Bounds on ground-state correlations in the Hubbard model on the Kekulé honeycomb lattice at n = 1

Spin-½ electrons move on an infinite two-dimensional lattice with sites A, B, C, D, E and F in each cell. Each cell's bonds, with the far end's cell offset in brackets, are of two types:
  α (in hexagons): A–B, A–F, B–C, C–D, D–E, E–F, with t = 1
  β (between hexagons): A–D(1,0), B–E(0,1), F–C(1,−1), with t = 0.8
Each site has three bonds.

  H = −Σ_bonds t T_ij + Σ_sites (U/2) q_i²,

with T_ij = Σ_σ (c†_iσ c_jσ + h.c.) and q_i = n_i − 1. Here U = 4. There is n = 1 electron per site, and e is the ground-state energy per site. What can be proved about ⟨q(A00)²⟩ and ⟨S(A00)·S(B00)⟩, with S_i the spin at i, and about other local means, in any ground state averaged over the translations and point symmetries of H? Sites are named by position, so B10 is site B of cell (1,0).

Bounds and proved ranges are rounded outwards (lower ends down, upper ends up). Percentages and ratios come from the printed numbers.

Averaging also over spin rotations and the particle–hole symmetry changes none of the means bounded here. The state's expectation values (moments) have the given density, and obey four more kinds of constraint. Minimizing and maximizing a mean over all symmetric moments that do so is a semidefinite program, whose dual certifies the range.

Positivity: ⟨O†O⟩ ≥ 0 for every O on one bond, and for all linear combinations of the following. Operators are taken from windows: those of radius 0 to 2, counted in bonds, around the sites A00 B00 C00 D00 E00 F00 hold 6, 12 and 24 sites. The largest supplies c_i; b_i. That of radius 1 supplies S_i; {n_i, n_i²}; c_i c_i; c†_i c_j; c_i c_j; q_i c_j; S_i c_j; c†_i c_j c_j; S_i S_j; S_i c_l. Here a pair i, j is a bond; l is two bonds from i; b_iσ = (2n_i,−σ − 1)c_iσ. Adjoints and all spin components are included. Positivity is also imposed for all O on the sites A00 B00 C00 E01. These involve 816 moments and give e ≥ −0.7702.

Energy: a ground state lies below every trial state. Uncorrelated sites, filled at random so as to minimize just the on-site terms, have energy 0. A Hartree–Fock state (local spins up to 0.35, hardly any net spin) gives e ≤ −0.6008. Separate strips holding 8/9 of the bonds, in matrix-product states of bond dimension 120, give e ≤ −0.6712. So the moments' energy is held below −0.6712.

Stationarity: ⟨[H, O]⟩ = 0 for every number-conserving O. A search among O of low degree gave 17 independent equations with no new moments, raising the bound to −0.7692. Examples follow. We write P_ij = c†_i↑ c†_i↓ c_j↓ c_j↑ + h.c., X_ij = Σ_σ (c†_iσ c_jσ + h.c.)(n_i,−σ − ½), Y_ij = Σ_σ (c†_iσ c_jσ + h.c.)(n_i,−σ − n_j,−σ)², S_ij = ½ c†_i σ c_j + h.c. (σ being the Pauli matrices) and R_kij = c†_k↑ c†_k↓ (c_i↓ c_j↑ + c_j↓ c_i↑) + h.c.
O = Σ_σ (n_i,−σ − ½) c†_iσ c_jσ − h.c., with i = B00, j = A00, gives after merging equivalent terms
  −1 + 2⟨q(A00)²⟩ − ⟨q(A00) q(B00)⟩ + 4⟨S(A00)·S(B00)⟩ + 2⟨P(A00,B00)⟩ + 2⟨Y(A00,B00)⟩ + ⟨X(A00,C00)⟩ + 0.8⟨X(A00,E01)⟩ − 0.5⟨q(B00) T(A00,C00)⟩ + 2⟨S(B00)·S(A00,C00)⟩ + ⟨R(B00,A00,C00)⟩ − 0.4⟨q(B00) T(A00,E01)⟩ + 1.6⟨S(B00)·S(A00,E01)⟩ + 0.8⟨R(B00,A00,E01)⟩ = 0.
Without stationarity, the moments found at the lowest and highest ⟨q(A00)²⟩ make it −1.08 and 0.96.
O = Σ_σ (n_i,−σ − ½) c†_iσ c_jσ − h.c., with i = D10, j = A00, gives after merging equivalent terms
  −0.8 + 1.6⟨q(A00)²⟩ + 2⟨X(A00,C10)⟩ − 0.8⟨q(A00) q(D10)⟩ + 3.2⟨S(A00)·S(D10)⟩ + 1.6⟨P(A00,D10)⟩ + 2⟨Y(A00,D10)⟩ − ⟨q(D10) T(A00,C10)⟩ + 4⟨S(D10)·S(A00,C10)⟩ + 2⟨R(D10,A00,C10)⟩ = 0.
Without stationarity, the moments found at the lowest and highest ⟨q(A00)²⟩ make it −0.75 and 0.67.

Stability: the state is a ground state of H − μN for some chemical potential μ, so ⟨O†[H − μN, O]⟩ ≥ 0. This is imposed for linear combinations of one-site operators from the window of radius 1. Particle–hole symmetry allows μ = 0, so they may add or remove particles. For Hermitian O it is the sum rule ⟨[O, [H, O]]⟩ ≥ 0:
  O = q(A00) gives 2⟨T(A00,B00)⟩ + 0.8⟨T(A00,D10)⟩ ≥ 0.

The table has the proved ranges as constraints are added, and then as some are weakened again.
constraints | ⟨q(A00)²⟩ | ⟨S(A00)·S(B00)⟩ | seconds
single bonds and energy | 0.016 to 0.795 | −0.738 to 0.147 | <0.1
positivity and energy | 0.113 to 0.400 | −0.393 to −0.057 | 10
+ stationarity | 0.180 to 0.362 | −0.359 to −0.063 | 9
+ stability | 0.180 to 0.362 | −0.359 to −0.063 | 10
all four, with the mean-field ceiling −0.6008 | 0.152 to 0.387 | −0.376 to 0.003 | 9
no energy ceiling | 0.010 to 0.388 | −0.389 to 0.241 | 9
no energy ceiling and no stability | 0.000 to 1.000 | −0.392 to 0.250 | 5
For ⟨q(A00)²⟩, stationarity narrows the range by 37%. With no ceiling it is 2.1 times as wide, and there stability cuts 62% of the range. For ⟨S(A00)·S(B00)⟩, stationarity narrows the range by 12%. With no ceiling it is 2.1 times as wide.

With all constraints, the proved ranges are these, beside uncertified values.
mean | bonds apart | proved range | best trial state | mean field
⟨q(A00)²⟩ | 0 | 0.180 to 0.362 | 0.244 | 0.251
⟨T(A00,D10)⟩ | 1 | 0.211 to 1.159 | 0.326 | 0.647
⟨T(A00,B00)⟩ | 1 | 0.670 to 1.135 | 1.028 | 0.843
⟨S(A00)·S(B00)⟩ | 1 | −0.359 to −0.063 | −0.294 | −0.191
⟨S(A00)·S(D10)⟩ | 1 | −0.451 to 0.122 | −0.041 | −0.164
⟨S(A00)·S(E01)⟩ | 2 | −0.221 to 0.172 | 0.014 | 0.125
⟨S(A00)·S(C00)⟩ | 2 | −0.177 to 0.171 | 0.087 | 0.125
⟨q(A00) q(B00)⟩ | 1 | −0.142 to −0.017 | −0.089 | −0.089
⟨q(A00) q(D10)⟩ | 1 | −0.143 to 0.062 | −0.016 | −0.052
⟨q(A00) q(C00)⟩ | 2 | −0.083 to 0.091 | −0.010 | −0.002
⟨q(A00) q(E01)⟩ | 2 | −0.127 to 0.120 | −0.002 | −0.001
⟨P(A00,D10)⟩ | 1 | −0.047 to 0.129 | 0.016 | 0.052
⟨P(A00,B00)⟩ | 1 | 0.022 to 0.127 | 0.089 | 0.089

The sign of the spin correlation is antiferromagnetic for ⟨S(A00)·S(B00)⟩, and left open for ⟨S(A00)·S(D10)⟩, ⟨S(A00)·S(E01)⟩ and ⟨S(A00)·S(C00)⟩. The ranges exclude none of the mean-field values. The energy itself is known to 15% of the 0.6712 gained over the uncorrelated sites: −0.7692 ≤ e ≤ −0.6712.